Ground-state conditions on ⟨XX + YY⟩ for the spin-1/2 XXZ model in a field on the quartz net, Δ = 1.5, h = 6

Spins 1/2 with Pauli matrices X, Y, Z sit on the infinite quartz net (a chiral four-coordinated net). Its 3D cell has three sites (A1 to A3), and A2(−1,−1,0) is A2 shifted by (−1,−1,0) cells. Each cell's six bonds are equivalent, with J = 1: A1–A2, A1–A2(−1,−1,0), A1–A3(0,0,1), A1–A3(0,−1,1), A2–A3, A2–A3(1,0,0).
H = Σ J (XᵢXⱼ + YᵢYⱼ + Δ ZᵢZⱼ) − h Σ Zᵢ counts each bond once, with Δ = 1.5 and h = 6. Bound t, the mean of ⟨XX + YY⟩ over the bonds, from both sides, for every periodic state that has the least energy per site, e.

Bounds and ranges are rounded outwards (lower ends down, upper ends up), and a tiny safety margin can shift even round values. Widths and percentages come from the printed numbers.

Let t be the mean of ⟨XX + YY⟩ over the bonds, z that of ⟨ZZ⟩ over the bonds and m that of ⟨Z⟩ over the sites. Then e = 2t + 3z − 6m. Averaged over spin rotations about z, a bond has ⟨XX⟩ = ⟨YY⟩ = t/2. A ground state is stationary, ⟨[H, O]⟩ = 0 for any local O. It is also stable, ⟨P†[H, P]⟩ ≥ 0, as no local operator P can lower its energy (Bratteli–Kishimoto–Robinson). Both conditions are linear in the state, so they survive averaging over symmetries.

Call A1 site 0 and its neighbours A2, A3(0,0,1), A2(−1,−1,0), A3(0,−1,1) sites 1 to 4. Then
  [H, X₀]/2i = −6Y₀ + 1.5 Y₀Z₁ + 1.5 Y₀Z₂ + 1.5 Y₀Z₃ + 1.5 Y₀Z₄ − Z₀Y₁ − Z₀Y₂ − Z₀Y₃ − Z₀Y₄
  [H, Y₀]/2i = 6X₀ − 1.5 X₀Z₁ − 1.5 X₀Z₂ − 1.5 X₀Z₃ − 1.5 X₀Z₄ + Z₀X₁ + Z₀X₂ + Z₀X₃ + Z₀X₄
For P = aX₀ + ibY₀, stability reads a²(6m − 6z − 2t) + 2ab(−6 + 6m) + b²(6m − 6z − 2t) ≥ 0 for all real a and b. In particular a = ±b gives 24m − 12z − 4t − 12 ≥ 0 and −12z − 4t + 12 ≥ 0.

Any state bounds e from above. These repeat a unit along the given cell vectors, perhaps with commuting or disjoint gates on top, so that interval arithmetic can evaluate them on the infinite lattice.
optimized unit | repeated by | e ≤
six unentangled spins | (1,0,0) (0,1,0) (0,0,2) | −3.8 + 10⁻⁶
six spins with 12 commuting gates exp(−iθSᶻSᶻ), one a bond, in local axes | (1,0,0) (0,1,0) (0,0,2) | −4.1353
one 16-site and one 2-site cluster | (2,1,0) (1,2,0) (0,0,2) | −4.0178
one 12-site cluster joined by three 4-site gates | (1,2,0) (1,1,−2) (1,0,0) | −4.1743

The matrix ⟨P†Q⟩ over any list of operators is positive semidefinite in every state. A ground state averaged over symmetries keeps its energy, so entries can be equated under translations and 12 point operations, and many vanish or coincide by spin symmetries and time reversal. Optimizing over the remaining entries, or moments, is a semidefinite program, whose dual certificate is verified in interval arithmetic. The list is centred on A1, with 1 included, and reach is the sum of an operator's sites' distances from the centre, in bonds. This positivity uses X, Y, Z to reach 3 (141); H's own bond strings to reach 3 (48); other Pauli strings on bonds to reach 3 (96); products of spins two steps apart to reach 2 (162). Stability uses X, Y, Z to reach 2 (51); bond strings to reach 1 (36). The equations come from those short products O of two listed operators whose commutator needs no new moment. Each row minimizes and maximizes t, and also e where no trial energy is assumed.
row | constraints | moments | equations | t | width, of the possible 4 | e | seconds for t
1 | positivity, and e at most the unentangled state's | 1492 | 0 | −1.068 to −0.399 | 17% | ≥ −4.3437 | 6
2 | positivity, and e at most the best trial state's | 1492 | 0 | −0.979 to −0.592 | 9.7% | ≥ −4.3437 | 8
3 | positivity and stationarity, with no trial state | 1492 | 38 | −1.097 to 1.079 | 54% | −4.3408 to 9.0001 | 6
4 | row 3, and stability for P on one site | 1492 | 38 | −1.013 to 0.001 | 25% | −4.3408 to −2.9999 | 7
5 | row 3, and stability for sums of one-site operators | 1492 | 38 | −0.909 to 0.001 | 23% | −4.3408 to −2.9999 | 7
6 | row 5, with bond strings in those sums | 1492 | 38 | −0.903 to −0.167 | 18% | −4.3406 to −3.1819 | 9
7 | row 6 without stationarity | 1492 | 0 | −0.907 to −0.167 | 19% | −4.3429 to −3.1812 | 8
8 | row 6, and e at most the best trial state's | 1492 | 38 | −0.903 to −0.609 | 7.4% | ≥ −4.3406 | 6
9 | row 8 with longer lists | 2763 | 127 | −0.876 to −0.621 | 6.4% | ≥ −4.3249 | 34

Row 9 takes three-spin products to reach 2 (162) for positivity and X, Y, Z to reach 3 (141) for stability. The trial energy alone (row 2) leaves a window of 0.387, stability and stationarity alone (row 6) leave 0.736, and together (row 8) they leave 0.294. With no wavefunction at all, the conditions prove e ≤ −3.1819, which is weaker than even the unentangled state.

The rows' certificates aren't printed. Row 9 gives the best lower bound on e, and a trial state the best upper one. So −4.3249 ≤ e ≤ −4.1743, which is 0.3743 to 0.5249 below the unentangled state's −3.8. Diagonalizing 15 sites with periods (1,2,0) (1,0,1) (1,−1,−1) gives an uncertified −3.8803, which the upper bound rules out for the infinite lattice.
The result is −0.876 ≤ t ≤ −0.621, from row 9. The unentangled state has −0.640, and the best trial state has −0.775. Row 8 also bounds other symmetry-averaged means:
mean | proved range
z | −0.357 to 0.236
m | 0.259 to 0.595
XX on A1–A3 (2 steps apart) | 0.007 to 0.399
XX on A1–A1(0,1,0) (2 steps apart) | 0.005 to 0.406
XX on A1–A2(−1,0,0) (3 steps apart) | −0.437 to 0.116
XX on A1–A1(0,0,1) (3 steps apart) | −0.490 to 0.242

At other fields, row 6 needs no trial state to give:
h | t | e | width of e's range, relative to its lower end
2 | −1.077 to −0.177 | −3.4969 to −1.1901 | 66%
4 | −1.016 to −0.204 | −3.6779 to −1.9152 | 48%
8 | −0.698 to −0.067 | −5.4111 to −4.9999 | 7.6%
14 | −0.001 to 0.001 | −11.0001 to −10.9999 | 0.0018%
The row for h = 10 is left out, as the solver stopped short there.